Density-matrix bounds for BCN as the B–C bond stretches, (6e, 6o)

The model geometry is linear, with these bond lengths in Å: B–C 1.58; C–N 1.16. From there B–C is set to r = 1.58, 1.9, 2.3, 2.7, 3.2 and 4 Å, the pieces moving rigidly. At each point H is the Coulomb Hamiltonian of 6 electrons in the 6 natural orbitals of a ¹A₁ CASSCF/def2-SVP solution, with 6 inner orbitals (5 a₁, 1 b₁) kept full. This finite model is defined by its integrals in double precision, and its lower bounds say nothing about the continuum.

Orbitals at 1.58 Å (C2v labels; main atomic weights):
1 (b₂): π(C–N); N 2p 50%, C 2p 47%
2 (a₁): σ(B–C); C 2p 36%, C 2s 25%, B 2p 25%
3 (a₁): σ on B; B 2s 71%, B 2p 27%
4 (b₁), 5 (b₂): B 2pπ
6 (a₁): σ*(B–C); B 2p 41%, C 2s 25%

E(r) is H's lowest singlet eigenvalue, in millihartree (mEh) from −116.772 hartree. The correlation energy will mean its depth below the restricted Hartree–Fock solution of H that is reached from Φ, the closed-shell determinant of these orbitals with most weight in that state. How do the lower bounds hold up along this path, and do MP2 or coupled cluster fall below them?

Energy bounds are rounded outwards (lower ones down, upper ones up), and MP2, CCSD and CCSD(T) energies towards E. The bounds' gaps, and the percentages that follow, come from the printed numbers.

⟨H⟩ is linear in the one- and two-electron density matrices (the moments), so its minimum under conditions that every state obeys is a lower bound, here certified in interval arithmetic. The minimizing moments are called the optimum. With annihilators a, occupations n = a†a and their total N, ⟨B†B⟩ ≥ 0 for any linear combination B of monomials aa (D), a†a† (Q) or a†a (G). For aaa (T1) or a†aa (T2), the three-electron terms cancel in ⟨B†B + BB†⟩ ≥ 0. The moments are spin-invariant, and obey the sum rules ⟨X(N − 6)⟩ = ⟨XS_z⟩ = 0 for X = 1 or a†a.

Full CI gives the trial state Ψ (¹A₁), which is numerically exact, so the gaps below are the lower bounds' own slack.
r | natural occupations | weight of Φ | correlation energy | E ≤
1.58 Å | 2.00 1.99 1.84 0.08 0.08 0.01 | 0.91 | 53.3 | −53.741
1.9 Å | 2.00 1.98 1.84 0.08 0.08 0.03 | 0.91 | 60.1 | −35.800
2.3 Å | 2.00 1.95 1.85 0.07 0.07 0.06 | 0.90 | 67.1 | 8.819
2.7 Å | 2.00 1.92 1.85 0.09 0.07 0.07 | 0.89 | 72.5 | 50.044
3.2 Å | 2.00 1.88 1.81 0.17 0.06 0.06 | 0.85 | 82.1 | 90.017
4 Å | 2.00 1.88 1.40 0.60 0.06 0.06 | 0.66 | 128 | 121.624

Lower bounds, with each gap as a share of the correlation energy:
r | DQ | DQG | DQG+T1 | DQG+T1+T2
1.58 Å | −81.8 (53%) | −55.302 (2.9%) | −54.147 (0.76%) | −53.753 (0.023%)
1.9 Å | −69.3 (56%) | −38.26 (4.1%) | −36.368 (0.95%) | −35.813 (0.022%)
2.3 Å | −41.9 (76%) | 5.02 (5.7%) | 7.989 (1.2%) | 8.805 (0.021%)
2.7 Å | −75.9 (174%) | 45.59 (6.1%) | 48.922 (1.5%) | 50.032 (0.017%)
3.2 Å | −135 (274%) | 85.09 (6.0%) | 88.147 (2.3%) | 90.006 (0.013%)
4 Å | −128 (195%) | 116.61 (3.9%) | 118.14 (2.7%) | 121.615 (0.0070%)
mean seconds | 0.02 | 0.04 | 0.07 | 0.2

Next is the DQG optimum, uncertified. An eigenvalue is the least value of a condition's mean square over B with coefficients of norm 1 (– if above −10⁻⁵).
r | DQG gap | largest difference from Ψ's occupations | T1 eigenvalue | T2 eigenvalue | gap closed by T1
1.58 Å | 1.561 | 0.0027 | −0.0035 | −0.0061 | 74%
1.9 Å | 2.46 | 0.0058 | −0.0048 | −0.0086 | 77%
2.3 Å | 3.799 | 0.012 | −0.0083 | −0.014 | 78%
2.7 Å | 4.454 | 0.021 | −0.010 | −0.017 | 75%
3.2 Å | 4.927 | 0.022 | −0.013 | −0.020 | 62%
4 Å | 5.014 | 0.052 | −0.021 | −0.039 | 31%

At 1.58 Å, Ψ has the leading weights |222000⟩ 0.914, |220200⟩ 0.040, |220020⟩ 0.040 (digits are occupations of that point's natural orbitals, in order). The DQG optimum violates T2, for example on orbitals 2 [σ(B–C)], 3 [σ on B] and 6 [σ*(B–C)]. Take B₁ = a†₃↓a₃↑a₂↓ and B₂ = a†₃↓a₆↑a₂↓ (braces are anticommutators).
rounded mean of | Ψ | DQG
{B₁†, B₁} = n₂↓n₃↑(1−n₃↓) + (1−n₂↓)(1−n₃↑)n₃↓ = n₃↓ + n₂↓n₃↑ − n₂↓n₃↓ − n₃↑n₃↓ | 0.0005 | 0.0017
{B₂†, B₂} = n₂↓(1−n₃↓)n₆↑ + (1−n₂↓)n₃↓(1−n₆↑) | 0.0008 | 0.0000
{B₁†, B₂} = [n₂↓(1−n₃↓) − (1−n₂↓)n₃↓]a†₃↑a₆↑ = (n₂↓ − n₃↓)a†₃↑a₆↑ | 0.0000 | 0.0022
In the last column B₂ has a mean square of about zero, which by Cauchy–Schwarz leaves no room for such a cross term. For B = B₁ − B₂, ⟨B†B + BB†⟩ = 0.0017 + 0.0000 − 2×0.0022 = −0.0027, against 0.0013 in Ψ. Alone, this 2×2 block gives E ≥ −55.183, closing 7.6% of the gap.

That optimum also violates T1, for example on orbitals 3 [σ on B] and 4, 5 [B 2pπ]. Take B₁ = a₅↑a₄↓a₄↑ and B₂ = a₅↑a₃↓a₃↑.
rounded mean of | Ψ | DQG
{B₁†, B₁} = n₄↑n₄↓n₅↑ + (1−n₄↑)(1−n₄↓)(1−n₅↑) = 1 − n₄↑ − n₄↓ − n₅↑ + n₄↑n₄↓ + n₄↑n₅↑ + n₄↓n₅↑ | 0.9193 | 0.9199
{B₂†, B₂} = n₃↑n₃↓n₅↑ + (1−n₃↑)(1−n₃↓)(1−n₅↑) | 0.0410 | 0.0391
{B₁†, B₂} = [n₅↑ + (1−n₅↑)]a†₄↑a†₄↓a₃↓a₃↑ = a†₄↑a†₄↓a₃↓a₃↑ | −0.1927 | −0.1926
In the last column the cross term's size exceeds the Cauchy–Schwarz limit √(0.9199×0.0391) = 0.1897. For B = B₁ + 5B₂, ⟨B†B + BB†⟩ = 0.9199 + 25×0.0391 − 10×0.1926 = −0.0286, against 0.0173 in Ψ. Alone, this 2×2 block gives E ≥ −55.241, closing 3.9% of the gap.

At 4 Å, where the DQG gap is largest in mEh, Ψ has the leading weights |222000⟩ 0.660, |220200⟩ 0.281, |202002⟩ 0.020. The DQG optimum violates T2, for example on orbitals 2 [B 2sσ], 3 [σ(B–C)] and 4 [σ*(B–C)]. Take B₁ = a†₂↓a₄↑a₂↑ and B₂ = a†₂↓a₃↑a₂↑.
rounded mean of | Ψ | DQG
{B₁†, B₁} = n₂↑(1−n₂↓)n₄↑ + (1−n₂↑)n₂↓(1−n₄↑) = n₂↓ − n₂↑n₂↓ + n₂↑n₄↑ − n₂↓n₄↑ | 0.001 | 0.002
{B₂†, B₂} = n₂↑(1−n₂↓)n₃↑ + (1−n₂↑)n₂↓(1−n₃↑) | 0.000 | −0.001
{B₁†, B₂} = [n₂↑(1−n₂↓) − (1−n₂↑)n₂↓]a†₄↑a₃↑ = (n₂↑ − n₂↓)a†₄↑a₃↑ | 0.000 | −0.019
The last column's −0.001 for B₂ is already impossible, and the cross term makes it worse. For B = B₁ + B₂, ⟨B†B + BB†⟩ = 0.002 − 0.001 − 2×0.019 = −0.037, against 0.001 in Ψ. Alone, this 2×2 block gives E ≥ 118.29, closing 34% of the gap.

That optimum also violates T1, for example on orbitals 3 [σ(B–C)] and 4 [σ*(B–C)]. Take B₁ = a₄↓a₄↑a₃↑ and B₂ = a₄↑a₃↓a₃↑.
rounded mean of | Ψ | DQG
{B₁†, B₁} = n₃↑n₄↑n₄↓ + (1−n₃↑)(1−n₄↑)(1−n₄↓) = 1 − n₃↑ − n₄↑ − n₄↓ + n₃↑n₄↑ + n₃↑n₄↓ + n₄↑n₄↓ | 0.001 | 0.035
{B₂†, B₂} = n₃↑n₃↓n₄↑ + (1−n₃↑)(1−n₃↓)(1−n₄↑) | 0.001 | 0.006
{B₁†, B₂} = −[n₃↑n₄↑ − (1−n₃↑)(1−n₄↑)]a†₄↓a₃↓ = (1 − n₃↑ − n₄↑)a†₄↓a₃↓ | 0.000 | 0.026
In the last column the cross term's size exceeds the Cauchy–Schwarz limit √(0.035×0.006) = 0.014. For B = B₁ − 2B₂, ⟨B†B + BB†⟩ = 0.035 + 4×0.006 − 4×0.026 = −0.045, against 0.005 in Ψ. Alone, this 2×2 block gives E ≥ 116.98, closing 7.4% of the gap.

MP2, CCSD (iterated from the CISD amplitudes) and CCSD(T) are floating-point values for the same H, on the restricted Hartree–Fock solution that Φ relaxes to. A value below a lower bound is marked with the first rung that shows it. A ? means that the printed bounds do not decide. Unmarked values lie above E.
r | HOMO–LUMO gap (hartree) | MP2 | CCSD | CCSD(T)
1.58 Å | 0.52 | −27.3 | −53.639 | −53.699
1.9 Å | 0.53 | −6.6 | −35.621 | −35.724
2.3 Å | 0.50 | 40.8 | 9.06 | 8.924
2.7 Å | 0.43 | 84.3 | 50.233 | 50.103
3.2 Å | 0.37 | 128.3 | 90.008 ? | 89.955 < DQG+T1+T2
4 Å | 0.22 | 181.4 | 121.26 < DQG+T1+T2 | 121.576 < DQG+T1+T2
CCSD(T) is below this H's exact energy at 3.2 Å and 4 Å, at 3.2 Å by at least 90.006 − 89.955 = 0.051 mEh (0.062% of the correlation energy). CCSD is below this H's exact energy at 4 Å, by at least 121.615 − 121.26 = 0.355 mEh (0.28% of the correlation energy).

One point's lower bound and another's upper bound enclose E(4 Å) − E(1.58 Å), which the trial energies put at 175.365.
conditions | at least | at most | width over that
DQG | 116.61 − (−53.741) = 170.351 | 121.624 − (−55.302) = 176.926 | 3.7%
DQG+T1 | 118.14 − (−53.741) = 171.881 | 121.624 − (−54.147) = 175.771 | 2.2%
DQG+T1+T2 | 121.615 − (−53.741) = 175.356 | 121.624 − (−53.753) = 175.377 | 0.012%
DQG proves that 1.58 Å is the lowest of these points in this orbital space, whereas DQ cannot rule out 1.9 Å, 2.7 Å, 3.2 Å or 4 Å.